A massless particle in a potential that changes its power in two dimensions: local-energy bounds for a nonlocal operator

In the continuum in two dimensions (ħ = c = 1), H = |p| + V(r), where |p| = √(−∇²) and V = 30r²/√(1 + r²). Bound the lowest level E for m = 0, |m| = 1 and |m| = 3. Gaps are relative to the kinetic energy.

Bounds are rounded outwards (lower ones down, upper ones up). Gaps come from the printed numbers.

Dividing out r^|m| turns each sector into the radial problem in D = 2 + 2|m| dimensions. The kernel of |p| is negative off the diagonal, so Barta's inequality survives: E ≥ inf L, with L = V + (|p|ψ)/ψ, for any positive ψ. Take ψ = z^h Q(z), with z = a²/(a² + r²), h = (D + 1)/2 and a polynomial Q. Since z^h is the Poisson kernel, |p| acts on it by a derivative in a, and further derivatives give |p|z^(h+j) = z^h Tⱼ(z)/a, with T₀ = 2hz − 1 and Tⱼ₊₁ = Tⱼ + [Tⱼ/2 − (1 − z)(hTⱼ + zTⱼ′)]/(h + j). For each number of terms, a is chosen anew and linear programs choose Q, which is rounded to integers, and interval arithmetic proves each infimum. The tables show L at a few radii, the Ritz upper bound from the same functions, and the gap between the two bounds.

For m = 0, D = 2, and the recursion starts with T₀ = −1 + 3z, T₁ = −1/3 − 2z + 5z², T₂ = −1/5 − 3z/5 − 3z² + 7z³ and T₃ = −1/7 − 12z/35 − 6z²/7 − 4z³ + 9z⁴.
- a = 0.4 and Q = 1 give L = V + (−5 + 15z)/2 ≥ 4.67, tightest at r ≈ 0.21. This ψ has ⟨|p|⟩ = 5/2 and ⟨V⟩ ≈ 3.7744.
- a = 0.5 and Q = 1 + 994z give L = V + (−1994 − 11910z + 29820z²)/(3Q) ≥ 4.98, tightest at r ≈ 0.25.
- a = 0.6 and Q = 1 − 5z + 60z² give L = V + (−170 − 345z − 3075z² + 6300z³)/(9Q) ≥ 5.12, tightest at r ≈ 0.27.
- a = 0.6 and Q = 15 − 89z + 198z² − 69z³ give L = V + (−1583 + 13425z − 102885z² + 174510z³ − 65205z⁴)/(63Q) ≥ 5.269, tightest at r ≈ 0 and 0.25.
- a = 0.6 and Q = 1 + 905z − 5381z² + 18395z³ − 14952z⁴ + 3974z⁵ give L ≥ 5.2833, tightest at r ≈ 0.14 and 0.35.
terms | L(0.04) | L(0.12) | L(0.25) | L(0.5) | L(1.2) | lower | upper | gap | lower bound's time
1 | 4.97 | 4.81 | 4.71 | 7.14 | 25.91 | 4.67 | 6.275 | 47% | 10 ms
2 | 5.31 | 5.18 | 4.99 | 6.38 | 20.67 | 4.98 | 5.312 | 9.6% | 0.2 s
3 | 5.36 | 5.28 | 5.13 | 5.83 | 13.23 | 5.12 | 5.288 | 4.9% | 0.2 s
4 | 5.271 | 5.272 | 5.269 | 5.297 | 21.67 | 5.269 | 5.2866 | 0.51% | 0.2 s
6 | 5.2843 | 5.2834 | 5.2839 | 5.2899 | 9.540 | 5.2833 | 5.28494 | 0.048% | 0.4 s
With up to eight terms Ritz reaches 5.28493, which leaves a gap of 0.047% of the kinetic energy, itself about 3.45.

For |m| = 1, D = 4, and the recursion starts with T₀ = −1 + 5z, T₁ = −1/5 − 2z + 7z², T₂ = −3/35 − 3z/7 − 3z² + 9z³ and T₃ = −1/21 − 4z/21 − 2z²/3 − 4z³ + 11z⁴.
- a = 0.4 and Q = 1 give L = V + (−5 + 25z)/2 ≥ 8.03, tightest at r ≈ 0.34. This ψ has ⟨|p|⟩ = 5 and ⟨V⟩ ≈ 4.1322.
- a = 0.5 and Q = 1 + 2807z give L = V + (−5624 − 56090z + 196490z²)/(5Q) ≥ 8.26, tightest at r ≈ 0.35.
- a = 0.6 and Q = 1 − 10z + 167z² give L = V + (−466 − 1630z − 19985z² + 52605z³)/(21Q) ≥ 8.44, tightest at r ≈ 0.35.
- a = 0.6 and Q = 12 − 84z + 200z² − 85z³ give L = V + (−871 + 16640z − 118790z² + 224700z³ − 98175z⁴)/(63Q) ≥ 8.676, tightest at r ≈ 0 and 0.36.
- a = 0.8 and Q = 1197 − 11913z + 47761z² − 93636z³ + 89489z⁴ − 24679z⁵ give L ≥ 8.69879, tightest at r ≈ 0, 0.26 and 0.53.
terms | L(0.06) | L(0.2) | L(0.4) | L(0.8) | L(2) | lower | upper | gap | lower bound's time
1 | 9.83 | 8.68 | 8.21 | 14.99 | 51.65 | 8.03 | 9.133 | 19% | 8 ms
2 | 9.50 | 8.78 | 8.34 | 13.50 | 43.74 | 8.26 | 8.731 | 8.3% | 0.1 s
3 | 9.15 | 8.75 | 8.49 | 12.02 | 28.01 | 8.44 | 8.710 | 4.8% | 0.1 s
4 | 8.683 | 8.704 | 8.680 | 8.834 | 53.21 | 8.676 | 8.7027 | 0.47% | 0.3 s
6 | 8.69887 | 8.69888 | 8.69928 | 8.7632 | 53.22 | 8.69879 | 8.70025 | 0.026% | 0.4 s
With up to eight terms Ritz reaches 8.70021, which leaves a gap of 0.025% of the kinetic energy, itself about 5.66.

For |m| = 3, D = 8, and the recursion starts with T₀ = −1 + 9z, T₁ = −1/9 − 2z + 11z², T₂ = −1/33 − 3z/11 − 3z² + 13z³ and T₃ = −5/429 − 12z/143 − 6z²/13 − 4z³ + 15z⁴.
- a = 0.5 and Q = 1 give L = V + (−2 + 18z) ≥ 13.42, tightest at r ≈ 0.41. This ψ has ⟨|p|⟩ = 8 and ⟨V⟩ ≈ 6.4086.
- a = 0.6 and Q = 1 + 3769z give L = V + (−18890 − 338805z + 1865655z²)/(27Q) ≥ 13.54, tightest at r ≈ 0.38.
- a = 0.8 and Q = 9 − 32z + 31z² give L = V + (−3160 + 67590z − 220275z² + 199485z³)/(396Q) ≥ 13.75, tightest at r ≈ 0.14 and 0.61.
- a = 0.8 and Q = 1 + 4132z − 17788z² + 21166z³ give L = V + (−1079605 − 33332625z + 573017940z² − 2032867980z³ + 2043048150z⁴)/(5148Q) ≥ 13.959, tightest at r ≈ 0.38 and 0.70.
- a = 0.8 and Q = 203 − 2964z + 16529z² − 43127z³ + 51947z⁴ − 18301z⁵ give L ≥ 13.99053, tightest at r ≈ 0 and 0.43.
terms | L(0.08) | L(0.25) | L(0.5) | L(1) | L(2.5) | lower | upper | gap | lower bound's time
1 | 15.74 | 14.22 | 13.71 | 22.81 | 68.33 | 13.42 | 14.409 | 11% | 7 ms
2 | 14.68 | 13.89 | 13.88 | 22.03 | 63.92 | 13.54 | 14.034 | 5.5% | 90 ms
3 | 13.77 | 13.79 | 13.86 | 24.34 | 70.19 | 13.75 | 14.113 | 4.0% | 0.1 s
4 | 14.167 | 14.019 | 13.989 | 20.910 | 69.08 | 13.959 | 13.9968 | 0.42% | 0.2 s
6 | 13.99406 | 14.00055 | 13.99292 | 15.050 | 70.51 | 13.99053 | 13.99489 | 0.048% | 0.5 s
With up to eight terms Ritz reaches 13.99485, which leaves a gap of 0.048% of the kinetic energy, itself about 9.02.

The step from m = 0 to |m| = 1 is between 3.4138 and 3.4170.